Dicke model of 2 qubits with a diamagnetic term and a direct dipole coupling

N = 2 qubits with Pauli matrices X, Y, Z couple to an untruncated mode through q = a + a† and y = ΣXᵢ/√N. In units of a's quantum,
H = a†a + 0.25ΣZᵢ + 0.1q² + 0.4qy + 0.5y².
Enclose the ground energy E over all spin sectors, and ⟨q²⟩.

Bounds and percentage ranges are rounded outwards (lower ends down, upper ends up), and product states' energies are rounded up. Gaps and percentage errors come from the printed numbers.

With |A|² = A†A, a†a = |a − a†|²/4 + q²/4 − 1/2, so the commuting coordinates x = (q, y) have the potential xᵀKx/4, with K = [1.4, 0.8; 0.8, 2]. The qubits' splitting is Δ = 0.5. If their total spin were an oscillator (Holstein–Primakoff), the squared frequencies would be the eigenvalues of diag(1, 0.5)(K + diag(0, 0.5)), so z² − 2.65z + 1.43 = 0 and z ≈ 0.754, 1.90. The unrounded roots estimate E as (Σ√z − 1.5)/2 − 0.5 ≈ −0.1273. A product state with ⟨X⟩ = 0, and each mode in its best Gaussian state, gives E ≤ 0.0917. Ritz's method on 243 permutation-symmetric states about it gives E ≤ −0.1344, a gain of C ≈ 0.226.

From below, subtract |A|²/4 for one operator A on each mode and each qubit, as if the ground state were a Gaussian in x.
For a: A = (a − a†) + 1.16q + 0.45y. Its commutator leaves (1.16 − 1)/2 = 0.08.
For a qubit: A = −icY + 0.29(X − y/√2) + (0.2q + 1.37y)/√2. Its own X has the weight 0.29 + (1.37 − 0.29)/2 = 0.83, so c = 0.5/0.83 ≈ 0.60241 makes the commutator supply 0.25Z. In the sum over the group, Σ(X − y/√N)² = N − y² and its cross terms cancel, so the group costs 2(c² + 0.29²)/4 ≤ 0.2235.
Let W's rows be the linear forms in x that end each A. What is left of K is
K + diag(0, 0.29²) − WᵀW = [0.0144, 0.004; 0.004, 0.0047].
That is positive semidefinite, with the nonzero pivots 0.014, 0.0036, so E ≥ 0.08 − 0.2235 = −0.1435.

With more digits, and with parts of W left out:
restriction | lower bound | gap/C | time
no x in the mode's A (adiabatic) | −0.708 | 2.5 | 10 ms
W diagonal | −0.372 | 1.1 | 10 ms
no q in the qubits' A | −0.155 | 0.091 | 20 ms
no y in the mode's A | −0.186 | 0.23 | 10 ms
no restriction | −0.1399 | 0.024 | 10 ms
The oscillator estimate is too high by 3.1% to 5.6% of C.

Re-optimized squares give H + 0.05q² ≥ −0.0963 and H − 0.05q² ≥ −0.1876. Subtracting E ≤ −0.1344 and dividing shows 0.762 ≤ ⟨q²⟩ ≤ 1.064 in the ground state, where a's vacuum has 1.

With one thing changed, and C taken afresh in each row:
change | product state's ⟨X⟩ | its energy | oscillator estimate | E | gap/C
mode–qubit couplings × 0.25 | 0 | 0.09161 | −0.10102 | [−0.11690, −0.11654] | 0.0017
× 0.5 | 0 | 0.0917 | −0.1060 | [−0.1212, −0.1197] | 0.0071
× 0.75 | 0 | 0.0917 | −0.1147 | [−0.1287, −0.1255] | 0.015
× 1.5 | 0 | 0.092 | −0.168 | [−0.179, −0.167] | 0.046
× 2 | 0.797 | 0.027 | −0.247 | [−0.267, −0.251] | 0.058
each N × 4 | 0 | −1.4083 | −1.6273 | [−1.6286, −1.6248] | 0.018
each N × 20 | 0 | −9.40839 | −9.62732 | [−9.62753, −9.62682] | 0.0033